Pairing of 34 active neutrons in the orbits below ²⁰⁸Pb: quasi-spin bounds

Above a frozen core, the model keeps six levels (h9/2, f7/2, i13/2, p3/2, f5/2, p1/2) at ε = 0, 1.1, 1.8, 2.5, 2.8, 3.4 MeV, with room for 5, 4, 7, 2, 3, 1 time-reversed pairs. Of the 34 neutrons, one in i13/2 and one in p3/2 stay unpaired (seniority 2), and their fixed energy 4.3 is left out. With p_j pairs in level j, and S₊ = Σ S_j₊ creating a pair in any state,
H = 2.2 p₂ + 3.6 p₃ + 5 p₄ + 5.6 p₅ + 6.8 p₆ − G S₊S₋, G = 0.08 MeV.
Bound the lowest energy E in this sector.

Bounds are rounded outwards (lower ones down, upper ones up), and the terms that go into them to the safe side. Gaps come from the printed numbers, unless stated otherwise.

Blocking leaves Ω = 5, 4, 6, 1, 3, 1 places for 16 pairs. The levels are quasi-spins 5/2, 2, 3, 1/2, 3/2, 1/2, with S_j₊S_j₋ = p_j(Ω_j − p_j + 1). The Fermi sea p = (5, 4, 6, 1, 0, 0) gives E ≤ 35.4 − 0.08·(5·1 + 4·1 + 6·1 + 1·1) = 34.12. The total quasi-spin is ≤ 10, so its Casimir gives S₊S₋ ≤ 16·5 = 80 and E ≥ 35.4 − 0.08·80 = 29. The state φ that attains 80 fills each level to 4/5, and has energy (4/5)·59 − 6.4 ≤ 40.800.

Schur complement. The state φ draws 16 of 20 places without replacement, so its energy variance is (16·4/19)·[262.44/20 − (59/20)²] ≤ 14.8868. Orthogonal to φ the quasi-spin is ≤ 9, so S₊S₋ ≤ 15·4 and H ≥ 35.4 − 0.08·60 = 30.6. The lower root of (40.8 − E)(30.6 − E) = 14.8868 gives E ≥ 29.304.

Pair vibrations (RPA). Close the lowest three levels, with 15 pairs and energy 30.4. Let b = S_j₋/√Ω_j above and S_j₊/√Ω_j below. Then b†b is at most the number of excitations and [b, b†] ≤ 1, so Bogoliubov's sum of squares for true bosons, if stable, still bounds H from below. Give the bosons the coupling 0.066, and bound the other 0.014 of G by the Casimir. The modes solve
5/z + 4/(z − 2.2) + 6/(z − 3.6) + 1/(5 − z) + 3/(5.6 − z) + 1/(6.8 − z) = 1/0.066.
At z = 4.6873 the left side is at most 1.06672 + 1.60817 + 5.51826 + 3.19796 + 3.28696 + 0.47333 < 1/0.066, so this chemical potential is stable, and the roots below that are ≤ 0.2762, 2.4395 and 4.3804. Their shifts from the closed levels give the zero-point energy, and the extra pair counts at the chemical potential, so E ≥ 30.4 + 4.6873 − (0.2762 − 0) − (2.4395 − 2.2) − (4.3804 − 3.6) − 0.014·80 ≥ 32.671.

Two-level pieces. Write H as a sum of five pieces, each with one step of the spectrum and a share of G, so that E is at least the sum of their minima. With q pairs above level k, a piece is tridiagonal in q, for two quasi-spins that Perron–Frobenius makes maximal.
k | piece | quasi-spins | q | lowest ≥
1 | 2.2 q − 0.0008 S₊S₋ | 5/2, 15/2 | 11 to 15 | 24.1519
2 | 1.4 q − 0.0056 S₊S₋ | 9/2, 11/2 | 7 to 11 | 9.5470
3 | 1.4 q − 0.0496 S₊S₋ | 15/2, 5/2 | 1 to 5 | −0.0392
4 | 0.6 q − 0.0232 S₊S₋ | 8, 2 | 0 to 4 | −0.5618
5 | 1.2 q − 0.0008 S₊S₋ | 19/2, 1/2 | 0 to 1 | −0.0513
Piece 1 has diagonal (24.152, 26.3552, 28.5616, 30.7712, 32.984) and off-diagonal −0.0008·(√240, √312, √252, √120). Shifted by −24.1519, its pivots are 0.000100, 0.667, 4.41, 6.62, 8.8 > 0.
Piece 2 has diagonal (9.5536, 10.9312, 12.3312, 13.7536, 15.1984) and off-diagonal −0.0056·(√288, √432, √420, √264). Shifted by −9.5470, its pivots are 0.00660, 0.0158, 1.92, 4.20, 5.6 > 0.
Piece 5 has diagonal (−0.0512, 1.1392) and off-diagonal −0.0008·(8). Shifted by 0.0513, its pivots are 0.000100, 0.78 > 0.
Summing all five, E ≥ 33.046.

Barta. No off-diagonal element of H is positive, so E is at least the least local energy Hψ/ψ of any ψ > 0. With the amplitude Π x_j^p_j on each placement of the 16 pairs, Hψ/ψ = Σ 2ε_j p_j − G[16 + (Σ p_j/x_j)(Σ (Ω_j − p_j) x_j)]. For x = 1, 0.657, 0.438, 0.219, 0.082, 0.0708, the five lowest of the 84 fillings p and the highest are
(5, 0, 6, 1, 3, 1): 50.2 − 0.08·(16 + 73.9745·2.628) ≥ 33.367
(5, 4, 6, 1, 0, 0): 35.4 − 0.08·(16 + 29.3532·0.3168) ≥ 33.376
(5, 4, 6, 0, 1, 0): 36 − 0.08·(16 + 36.9821·0.4538) ≥ 33.377
(5, 4, 2, 1, 3, 1): 44.6 − 0.08·(16 + 70.9304·1.752) ≥ 33.378
(1, 4, 6, 1, 3, 1): 59 − 0.08·(16 + 76.0628·4) ≥ 33.379
(3, 4, 6, 1, 1, 1): 47.8 − 0.08·(16 + 53.6726·2.164) ≥ 37.228
So E ≥ 33.367.

The projected BCS state (S₁₊ + 0.61 S₂₊ + 0.36 S₃₊ + 0.12 S₄₊ + 0.038 S₅₊ + 0.018 S₆₊)¹⁶|blocked⟩/16! has a squared norm of about 2.17×10⁻⁹, the t¹⁶ coefficient of (1 + t)⁵ (1 + 0.3721 t)⁴ (1 + 0.1296 t)⁶ (1 + 0.0144 t) (1 + 0.001444 t)³ (1 + 0.000324 t). It has ⟨p⟩ ≈ 4.98, 3.96, 5.84, 0.785, 0.395, 0.0310 and, from unrounded values, Σ 2ε_j⟨p_j⟩ ≤ 36.10128 and ⟨S₊S₋⟩ ≥ 29.13034, so E ≤ 36.10128 − 0.08·29.13034 ≤ 33.7709. Barta's least and greatest local energies Hψ/ψ for a converged ψ > 0 (84 components, 20 ms) give 33.7552 ≤ E ≤ 33.7553, with ⟨p⟩ ≈ 4.98, 3.96, 5.83, 0.773, 0.418, 0.0315. That upper bound is a gain of 0.3647 MeV on the sea, of which this projected state misses 4.3%.

The column G = 0.08 gives the gap from each lower bound above to 33.7553, as a share of that gain. The other two use their own gains, and retuned, unrounded bounds.
method | G = 0.02 | G = 0.08 | G = 0.32 | time
Casimir | 11126% | 1304% | 87% | <1 ms
Schur | 17993% | 1221% | 47% | <1 ms
bosons | 4.1% | 297% | 39% | 0.1 s
two-level pieces | 448% | 194% | 13% | 0.3 s
Barta | 233% | 106% | 3.6% | 60 ms